The best shape of cluster for the spinless t–V model on the Bernal bilayer of honeycomb lattices at n = 1/2

Spinless fermions move on an infinite two-dimensional lattice with sites A, B, C and D in each cell. Each cell's bonds, with the far end's cell offset in brackets, are of two types:
  α (in the layers): A–B, C–D, B–A(1,0), D–C(1,0), B–A(0,1), D–C(0,1)
  β (between the layers): B–C
Coordination numbers are 3 for A and D, and 4 for B and C.

  H = Σ_bonds [−t T_ij + V q_i q_j],

with T_ij = c†_i c_j + h.c. and q_i = n_i − ½. Here t = 1 and V = 0.5. There are n = 1/2 fermions per site, or 2 per cell, and e is the ground-state energy per site.

Which of these clusters of seven sites gives the highest lower bound on e? Sites are named by position, so B10 is site B of cell (1,0).
  (a) A00 B00 A01 B01 B10 C10 A11
  (b) A01 B01 A02 B10 C10 A11 B11
  (c) A00 B00 C00 A01 B01 A10 A11
  (d) A00 B00 C00 D00 A01 B10 C10
  (e) B00 C00 D00 A01 B01 A10 C10
  (f) D00 A01 B01 C01 D01 A02 A11
  (g) B00 C00 A01 B01 A10 B10 A11
  (h) B00 C00 D00 A01 B01 C01 C10
  (i) B00 C00 D00 A01 B01 C01 A10

Bounds are rounded outwards (lower ones down, upper ones up). Gaps come from the printed numbers.

Averaging a ground state over the lattice's symmetries keeps its energy and gives equivalent terms equal means. The equivalent sites are A ~ D and B ~ C. So if a cluster operator h has the same total coefficient, for each type of term, as one cell of H, then 4e = ⟨h⟩, which is at least the lowest level λ of h over all sectors of particle number. Particle–hole symmetry makes a chemical potential unnecessary. A cluster's means refer to the lowest state of h, or to a mixture if there are several. A cell has six α bonds and one β bond, so with the sites numbered as listed, equal weights are:
cluster | bonds | shape | weight of a bond (α, β) | of a site (A, B)
(a) | α 12 23 34 47 57, β 56 | path | 6/5, 1 | 2/3, 1/2
(b) | α 12 23 26 46 67, β 45 | tree | 6/5, 1 | 2/3, 1/2
(c) | α 12 24 26 45 57, β 23 | tree | 6/5, 1 | 1/2, 2/3
(d) | α 12 25 34 47, β 23 67 | tree | 3/2, 1/2 | 2/3, 1/2
(e) | α 14 16 23 37 45, β 12 | tree | 6/5, 1 | 2/3, 1/2
(f) | α 14 23 36 37 45, β 34 | tree | 6/5, 1 | 2/5, 1
(g) | α 13 15 34 47 56 67, β 12 | 6-ring, one dangling site | 1, 1 | 2/3, 1/2
(h) | α 14 23 36 37 45, β 12 56 | 6-ring, one dangling site | 6/5, 1/2 | 1, 2/5
(i) | α 14 17 23 36 45, β 12 56 | 6-ring, one dangling site | 6/5, 1/2 | 2/3, 1/2

Upper bounds come from trial states. Uncorrelated sites, filled at random, have energy 0. A Hartree–Fock state with about equal densities on equivalent sites gives e ≤ −0.8862. Separate strips holding 19/21 of the bonds, in matrix-product states of bond dimension 50, give e ≤ −0.8129. A gap is the distance from a lower bound to −0.8862, relative to the energy 0.8862 gained over the uncorrelated sites.

N lists the particle numbers in one optimal mixture, with uncertified probabilities.
cluster | equal weights | optimized weights | gap | N | seconds
(a) | −1.2732 | −1.2483 | 41% | 3 (0.50), 4 (0.50) | 0.1
(b) | −1.2043 | −1.1368 | 28% | 3 (0.4997), 4 (0.4997), others (0.0006) | 0.1
(c) | −1.0654 | −0.9729 | 9.8% | 1 (0.016), 2 (0.409), 3 (0.075), 4 (0.075), 5 (0.409), 6 (0.016) | <0.1
(d) | −1.2724 | −1.1867 | 34% | 2 (0.187), 3 (0.312), 4 (0.312), 5 (0.188), others (0.001) | 0.1
(e) | −1.2638 | −1.1856 | 34% | 2 (0.01), 3 (0.49), 4 (0.49), 5 (0.01) | 0.1
(f) | −1.0566 | −0.9736 | 9.9% | 2 (0.29), 3 (0.21), 4 (0.21), 5 (0.29) | <0.1
(g) | −1.1810 | −1.1478 | 30% | 3 (0.50), 4 (0.50) | <0.1
(h) | −1.1696 | −1.1189 | 26% | 3 (0.50), 4 (0.50) | <0.1
(i) | −1.2452 | −1.1855 | 34% | 2 (0.01), 3 (0.49), 4 (0.49), 5 (0.01) | 0.1

Cluster (c) is best after optimization, while with equal weights (f) is best. More bonds do not settle it: (g) has 7, against 6 in (c). Reweighting helps (c) most, by 0.0925.

The weights of (a) round to
  h = −0.43 T_12 − 0.89 T_23 − 1.41 T_34 − 1.59 T_47 − 1.68 T_57 − T_56 + 0.23 q_1 q_2 + 0.45 q_2 q_3 + 0.7 q_3 q_4 + 0.81 q_4 q_7 + 0.81 q_5 q_7 + 0.5 q_5 q_6.
With 0, 1, 2, … fermions the lowest levels are about 0.87, −2.50, −4.33, −4.993, −4.993, −4.33, −2.50, 0.87. The proved minimum gives e ≥ −4.9931/4 ≥ −1.2483.

For (c), h is the sum over rows of the coefficient times the average of the operators.
operators | equal share | mean at equal shares (uncertified) | optimized coefficient, rounded
T_ij on α bonds, total −6:
  T_12, T_26 | 2/5 | 0.54 | −4.09
  T_24 | 1/5 | 0.41 | −1.85
  T_45 | 1/5 | 0.62 | −0.06
  T_57 | 1/5 | 0.76 | 0
q_i q_j on α bonds, total 3:
  q_1 q_2, q_2 q_6 | 2/5 | −0.10 | 1.46
  q_2 q_4 | 1/5 | −0.07 | 1.61
  q_4 q_5 | 1/5 | −0.11 | −0.07
  q_5 q_7 | 1/5 | −0.16 | 0
The terms that leave no choice add −T_23 + 0.5 q_2 q_3.
The levels are about 0.87, −3.890, −3.892, −3.892, −3.892, −3.892, −3.890, 0.87. The proved minimum gives e ≥ −3.8922/4 ≥ −0.9731. A separate certificate, not shown, has less rounded coefficients, and its own minimum over all particle numbers gives −0.9729. Equal weights let ⟨T_57⟩ exceed ⟨T_24⟩ by 0.35, and the optimum brings both to about 0.55. Site 7 ends up unused.

The gap 0.0867 of (c) splits among the terms of H by the difference of their uncertified means:
term | coefficient per site | mean in the bound | in the best trial state | part of the gap
T_ij on α bonds | −1.5 | 0.5496 | 0.4988 | 0.076
T_ij on β bonds | −0.25 | 0.2614 | 0.3502 | −0.022
q_i q_j on α bonds | 0.75 | −0.1024 | −0.0622 | 0.030
q_i q_j on β bonds | 0.125 | −0.0508 | −0.0307 | 0.003

Two shapes can share H, each adding its own λ. Pairing (c) with (a), (b), (d), (e), (f), (g), (h) or (i) gains nothing at this precision.

Result: −0.9729 ≤ e ≤ −0.8862, a gap of 9.8%. The lower bound comes from the separate certificate for cluster (c).

With V set to zero, the optimized bounds become (a) −1.1487, (b) −1.0513, (c) −0.9014, (d) −1.0898, (e) −1.0898, (f) −0.9014, (g) −1.0608, (h) −1.0367 and (i) −1.0898, so now (c) and (f) tie for best.